Ising model on the stretched diamond lattice, with J₁, J₃, J₄ and J₄′

The infinite stretched diamond lattice has sites (0,0,0), (1,1,1), repeated with periods (2,2,0), (2,−2,0) and (2,0,2), with metric R² = x² + y² + 3z². Each site has a spin σ = ±1, and H = Σ J σᵢσⱼ, counting each pair once, with couplings labelled by symmetry class.

class | R² | example | pairs per site
1 | 5 | (0,0,0) to (1,1,1) | 2
3 | 13 | (0,0,0) to (−3,1,1) | 4
4 | 16 | (0,0,0) to (2,0,2), Δz = ±2 | 4
4′ | 16 | (0,0,0) to (4,0,0), Δz = 0 | 2

Bound the ground-state energy per site, E₀, for (J₁, J₃, J₄, J₄′) = (−5, 4, −1, 2), (3, 2, 1, 1), (−6, −2, 2, 3) and (3, 1, 2, −1).

With spatial averages C = ⟨σᵢσⱼ⟩, the energy per site is E = 2J₁C₁ + 4J₃C₃ + 4J₄C₄ + 2J₄′C₄′. An inequality that holds in every state of a small cluster can be averaged over all the cluster's symmetry images. That makes it a linear constraint on these moments in any configuration, periodic or not. Below, a, b, c, … are the values on a cluster's sites, in order, and brackets give the classes of their pairs. Each step adds a constraint that the last optimum violates, and minimizes E again. The steps were picked from a wider search, with the final certificate known.

For (−5, 4, −1, 2), E = −10C₁ + 16C₃ − 4C₄ + 4C₄′. Term by term, E ≥ −34 at the moments (C₁, C₃, C₄, C₄′) = (1, −1, 1, −1).
On the triangle a (0,0,0), b (1,1,1), c (−2,0,2) [ab in class 1; bc in 3; ac in 4], ⟨(b+c−a)²⟩ = 3 − 2C₁ + 2C₃ − 2C₄ ≥ 1, as the sum is odd, so L₁ = 1 − C₁ + C₃ − C₄ ≥ 0. It was −2 at the last optimum; now linear programming gives E ≥ −26 at (1, −1, −1, −1).
On the triangle a (0,0,0), b (−3,1,1), c (0,2,2) [ab, bc in 3; ac in 4], (a+b+c)² ≥ 1 gives L₂ = 1 + 2C₃ + C₄ ≥ 0. It was −2; now E ≥ −18 at (1, −1/3, −1/3, −1).
On (0,0,0), (4,0,0), (1,1,1) [ac in 1; bc in 3; ab in 4′], (a+b−c)² ≥ 1 gives L₃ = 1 − C₁ − C₃ + C₄′ ≥ 0. It was −2/3; now E ≥ −17 at (1/2, −1/2, 0, −1).
The certificate is E + 17 = (17/2)L₁ + (9/2)L₂ + (3/2)L₃ + (5/2)(1 + C₄′), in which no term is negative. From above, a search of periodic cells suggests σ = −1 only where x + y − z ≡ 0, 1 mod 8 (4-site cell). Per cell 2 of 8, 12 of 16, 8 of 16 and 8 of 8 pairs are antiparallel, which matches the optimum, so E₀ = −17.
Relative to the ordering energy (a uniformly random configuration’s energy minus this one’s), 17, the gap went 100%, 53%, 5.9%, 0, and dropping one constraint reopens it to 100% (L₁), 53% (L₂) or 5.9% (L₃). For general couplings the multipliers are (2J₃ − J₁ − 4J₄)/2 on L₁, (2J₃ + 4J₄ − J₁)/2 on L₂, (4J₄ − 3J₁ − 2J₃)/2 on L₃ and (3J₁ + 2J₃ − 4J₄ + 4J₄′)/2 on (1 + C₄′). Varying J₄ alone, the proof holds for −7/4 ≤ J₄ ≤ 1/4.

For (3, 2, 1, 1), E = 6C₁ + 8C₃ + 4C₄ + 2C₄′. With L₁ to L₃, E ≥ −12 at (−1, −1, 1, −1).
On the sites of L₃, (a+b+c)² ≥ 1 gives L₄ = 1 + C₁ + C₃ + C₄′ ≥ 0. It was −2; now E ≥ −10 at (−1, 0, −1, 0).
On (0,0,0), (1,1,1), (2,0,2) [ab, bc in 1; ac in 4], (a+b+c)² ≥ 1 gives L₅ = 1 + 2C₁ + C₄ ≥ 0. It was −2; now E ≥ −8 at (−1, −1, 1, 1).
The certificate is E + 8 = 3L₂ + 2L₄ + L₅ + 2(1 + C₁). Take σ = −1 only where x ≡ 1 mod 2 (2-site cell). Per cell 4 of 4, 8 of 8, 0 of 8 and 0 of 4 pairs are antiparallel, which matches the optimum, so E₀ = −8.
Relative to the ordering energy, 8, the gap went 50%, 25%, 0, and dropping one constraint reopens it to 50% (L₂), 50% (L₄) or 25% (L₅). As C₄ = 1 + L₅ − 2(1 + C₁), and C₄ ≤ 1 always, any configuration within ε of E₀ has 1 − ε ≤ C₄ ≤ 1.

For (−6, −2, 2, 3), E = −12C₁ − 8C₃ + 8C₄ + 6C₄′. With L₁ to L₅, E ≥ −22 at (1, 1, −1, 1).
On the sites of L₅, (a−b+c)² ≥ 1 gives L₆ = 1 − 2C₁ + C₄ ≥ 0. It was −2; now E ≥ −16 at (0, 1, −1, 0).
On the sites of L₂, (a−b+c)² ≥ 1 gives L₇ = 1 − 2C₃ + C₄ ≥ 0. It was −2; now E ≥ −14 at (0, 0, −1, −1).
On (0,0,0), (4,0,0), (2,0,2) [ac, bc in 4; ab in 4′], (a+b+c)² ≥ 1 gives L₈ = 1 + 2C₄ + C₄′ ≥ 0. It was −2; now E ≥ −34/3 at (1/3, 1/3, −1/3, −1/3).
On a (1,−1,−1), b (3,1,−1), c (0,0,0), d (4,0,0), e (2,2,0), f (3,−1,1), g (1,1,1) [ac, bd, be, cg, df, eg in 1; ab, ce, de, fg in a further class 2, with R² = 8; ad, ae, bc, cf, dg, ef in 3; af, ag, bf, bg in 4; cd in 4′], ⟨(2a+b−2c−2d+e+2f+g)²⟩ = 19 − 20C₁ − 16C₃ + 18C₄ + 8C₄′ ≥ 1, so L₉ = 9 − 10C₁ − 8C₃ + 9C₄ + 4C₄′ ≥ 0. It was −4/3; now E ≥ −21/2 at (3/8, 1/8, −1/4, −1/2).
On a (−1,1,−1), b (3,1,−1), c (0,0,0), d (4,0,0), e (2,2,0), f (1,1,1), add these lines, whose means follow the arrows:
  −(bd + be + ef) − 2(ac + cf) → −7C₁
  −df − 2(ae + bc) → −5C₃
  2(af + bf) → 4C₄
  2ab + cd → 3C₄′
  ce − de → 0, in class 2
Over 2⁶ states the least sum is −5, so L₁₀ = 5 − 7C₁ − 5C₃ + 4C₄ + 3C₄′ ≥ 0. It was −3/4; now E ≥ −66/7 at (3/7, −1/7, −1/7, −5/7).
On (0,0,0), (5,1,1), (0,2,2) [ac in 4; ab, bc in a further class 6, with R² = 29], (a+b+c)² ≥ 1 gives 1 + C₄ + 2C₆ ≥ 0. On a (0,0,0), b (4,0,0), c (1,1,1), d (5,1,1), e (2,0,2) [ac, bd, ce in 1; bc, de in 3; ae, be in 4; ab, cd in 4′; ad in 6], ⟨(a+b−c−d+e)²⟩ = 5 − 6C₁ − 4C₃ + 4C₄ + 4C₄′ − 2C₆ ≥ 1, so 2 − 3C₁ − 2C₃ + 2C₄ + 2C₄′ − C₆ ≥ 0. Adding these two with weights 1 and 2 cancels C₆ and leaves L₁₁ = 5 − 6C₁ − 4C₃ + 5C₄ + 4C₄′ ≥ 0. It was −4/7; now E ≥ −9 at (1/2, 0, 0, −1/2).
The certificate is E + 9 = (1/4)L₆ + L₁₀ + (3/4)L₁₁. Take σ = −1 only where x + y − 3z ≡ 0, 3, 4, 15 mod 16 (8-site cell). Per cell 6 of 16, 12 of 32, 24 of 32 and 8 of 16 pairs are antiparallel, and the moments are (1/4, 1/4, −1/2, 0), so E₀ = −9.
Relative to the ordering energy, 9, the gap went 144%, 78%, 56%, 26%, 17%, 4.8%, 0, and dropping one constraint reopens it to 2.2% (L₆), 11% (L₁₀) or 4.8% (L₁₁). The simpler choice of σ = −1 only where x + y − z ≡ 0, 1 mod 8 (4-site cell) has moments (1/2, −1/2, 0, −1), so the certificate's nonzero term is L₁₀ = 1, and it lies 1 above the lower bound.

For (3, 1, 2, −1), E = 6C₁ + 4C₃ + 8C₄ − 2C₄′. With L₁ to L₁₁, E ≥ −10 at (0, 0, −1, 1).
The certificate is E + 10 = 2L₂ + 3L₅ + 3(1 + C₄) + 2(1 − C₄′). Take σ = −1 only where z ≡ 0, 3 mod 4 (4-site cell). Per cell 4 of 8, 8 of 16, 16 of 16 and 0 of 8 pairs are antiparallel, which matches the optimum, so E₀ = −10.
Relative to the ordering energy, 10, dropping one constraint reopens the gap to 40% (L₂) or 60% (L₅). For general couplings the multipliers are 2J₃ on L₂, J₁ on L₅, 4J₄ − J₁ − 2J₃ on (1 + C₄) and −2J₄′ on (1 − C₄′). Varying J₄ alone, the proof holds for J₄ ≥ 5/4. Below 5/4 the structure is beaten by σ = −1 only where x ≡ 1 mod 2 (2-site cell), with moments (−1, −1, 1, 1).

The searches whose results were kept took 1 s.